A rank-one comparison for the transverse-field Ising model on a wheel with five spokes

Each site has a spin ½ with Pauli matrices X, Y, Z, and a string is a product of these. Enclose the lowest eigenvalue E₀ of
  (a) H = −2Z₁Z₂ − 2Z₁Z₅ − Z₁Z₆ − 2Z₂Z₃ − Z₂Z₆ − 2Z₃Z₄ − Z₃Z₆ − 2Z₄Z₅ − Z₄Z₆ − Z₅Z₆ − 2X₁ − 2X₂ − 2X₃ − 2X₄ − 2X₅ − 3X₆
  (b) H = Z₁Z₂ + Z₁Z₅ + Z₁Z₆ + Z₂Z₃ + Z₂Z₆ + 2Z₃Z₄ + 2Z₃Z₆ + 2Z₄Z₅ + Z₄Z₆ + 2Z₅Z₆ − 3X₁ − 3X₂ − 2X₃ − 3X₄ − 2X₅ − 2X₆

Bounds, including intermediate ones, are rounded outwards (lower ones down, upper ones up). Percentages come from the rounded numbers as printed.

(a) Write H = T + V, with T the field. Flipping all spins changes neither. In the Z basis and in binary order from all up, with the first spin kept up, V = −15, −5, −5, 1, −5, 1, −3, −1, −5, 1, 5, 7, −3, −1, −1, −3, −5, 1, 5, 7, 5, 7, 7, 5, −3, −1, 7, 5, −1, −3, 1, −5. Adding the two minima gives E₀ ≥ −13 − 15 = −28.

By Perron–Frobenius the ground state is even under that flip, and an even excitation of T's ground state φ reverses at least two X's. In the even sector, T's lowest level is −13 and its next is Δ = 2(2 + 2) = 8 higher, so there T ≥ −5 − 8|φ⟩⟨φ|. With D = V + 15.53, this gives H + 20.53 ≥ D − Δ|φ⟩⟨φ|. As D is positive, the right side is nonnegative just when ⟨φ|D⁻¹|φ⟩ ≤ 1/Δ, and φ weights all configurations equally. Counting equal values of V together, 32⟨φ|D⁻¹|φ⟩ is
  1/0.53 + 6/10.53 + 5/12.53 + 5/14.53 + 5/16.53 + 5/20.53 + 5/22.53 ≤ 3.9678 ≤ 32/8,
which proves E₀ ≥ −20.53.

For an upper bound, take these blocks side by side (unnormalized, with Z = 1 on ↑):
  |↑⟩ + 4|↓⟩ on site 1, with ⟨X₁⟩ = 8/17, ⟨Z₁⟩ = −15/17
  |↑⟩ + 4|↓⟩ on site 2, with ⟨X₂⟩ = 8/17, ⟨Z₂⟩ = −15/17
  |↑⟩ + 4|↓⟩ on site 3, with ⟨X₃⟩ = 8/17, ⟨Z₃⟩ = −15/17
  |↑⟩ + 4|↓⟩ on site 4, with ⟨X₄⟩ = 8/17, ⟨Z₄⟩ = −15/17
  |↑⟩ + 4|↓⟩ on site 5, with ⟨X₅⟩ = 8/17, ⟨Z₅⟩ = −15/17
  |↑⟩ + 3|↓⟩ on site 6, with ⟨X₆⟩ = 3/5, ⟨Z₆⟩ = −4/5
A term's mean is the product of its parts' means in the blocks. This gives ⟨H⟩ = −2·(−15/17)·(−15/17) − 2·(−15/17)·(−15/17) − (−15/17)·(−4/5) − 2·(−15/17)·(−15/17) − (−15/17)·(−4/5) − 2·(−15/17)·(−15/17) − (−15/17)·(−4/5) − 2·(−15/17)·(−15/17) − (−15/17)·(−4/5) − (−15/17)·(−4/5) − 2·(8/17) − 2·(8/17) − 2·(8/17) − 2·(8/17) − 2·(8/17) − 3·(3/5) ≤ −17.8207.

Hence −20.53 ≤ E₀ ≤ −17.8207, a gap of 56% of the trial energy's depth below the lowest level of the field alone (at −13). Numerically (uncertified) E₀ ≈ −18.0673, so the lower bound has 91% of the slack.

(b) Now V = 14, 0, 4, −2, 4, −6, 2, 0, 4, −2, −6, −4, 2, 0, 0, 6, 8, −2, −2, −4, −2, −8, −4, −2, 2, 0, −8, −2, 0, 2, −2, 8. Adding the two minima gives E₀ ≥ −15 − 8 = −23.

In the even sector, T's lowest level is −15 and its next is Δ = 2(2 + 2) = 8 higher, so there T ≥ −7 − 8|φ⟩⟨φ|. With D = V + 10.44, this gives H + 17.44 ≥ D − Δ|φ⟩⟨φ|. Then 32⟨φ|D⁻¹|φ⟩ is
  2/2.44 + 2/4.44 + 3/6.44 + 8/8.44 + 6/10.44 + 4/12.44 + 3/14.44 + 1/16.44 + 2/18.44 + 1/24.44 ≤ 3.9981 ≤ 32/8,
which proves E₀ ≥ −17.44.

For an upper bound, start from the state with X₁ = X₂ = X₃ = X₄ = X₅ = X₆ = 1. With c = cos θ and s = sin θ, U = exp(iθG/2) has U†PU = cP + i·sPG if P anticommutes with G. Apply U in turn for
  G = Y₃Z₆, c₁ = 15/17, s₁ = −8/17
  G = Y₅Z₆, c₂ = 15/17, s₂ = −8/17
  G = Y₄Z₅, c₃ = 12/13, s₃ = −5/13
  G = Y₃Z₄, c₄ = 12/13, s₄ = −5/13
Only products of the fixed strings have nonzero means in the starting state, so ⟨Z₁Z₂⟩ = ⟨Z₁Z₅⟩ = ⟨Z₁Z₆⟩ = ⟨Z₂Z₃⟩ = ⟨Z₂Z₆⟩ = 0, ⟨Z₃Z₄⟩ = s₁s₂s₃c₄ + c₁s₄ = −20415/48841, ⟨Z₃Z₆⟩ = s₁c₄ + c₁s₂s₃s₄ = −24216/48841, ⟨Z₄Z₅⟩ = s₃ = −5/13, ⟨Z₄Z₆⟩ = s₂s₃ = 40/221, ⟨Z₅Z₆⟩ = s₂ = −8/17, ⟨X₁⟩ = ⟨X₂⟩ = 1, ⟨X₃⟩ = c₁c₄ − s₁s₂s₃s₄ = 38180/48841, ⟨X₄⟩ = c₃c₄ = 144/169, ⟨X₅⟩ = c₂c₃ = 180/221, ⟨X₆⟩ = c₁c₂ = 225/289. This gives ⟨H⟩ = 2·(−20415/48841) + 2·(−24216/48841) + 2·(−5/13) + 40/221 + 2·(−8/17) − 3 − 3 − 2·(38180/48841) − 3·(144/169) − 2·(180/221) − 2·(225/289) = −2816/169 ≤ −16.6627.

Hence −17.44 ≤ E₀ ≤ −16.6627, a gap of 47% of the trial energy's depth below the lowest level of the field alone (at −15). Numerically E₀ ≈ −16.9886, so the lower bound has 58% of the slack.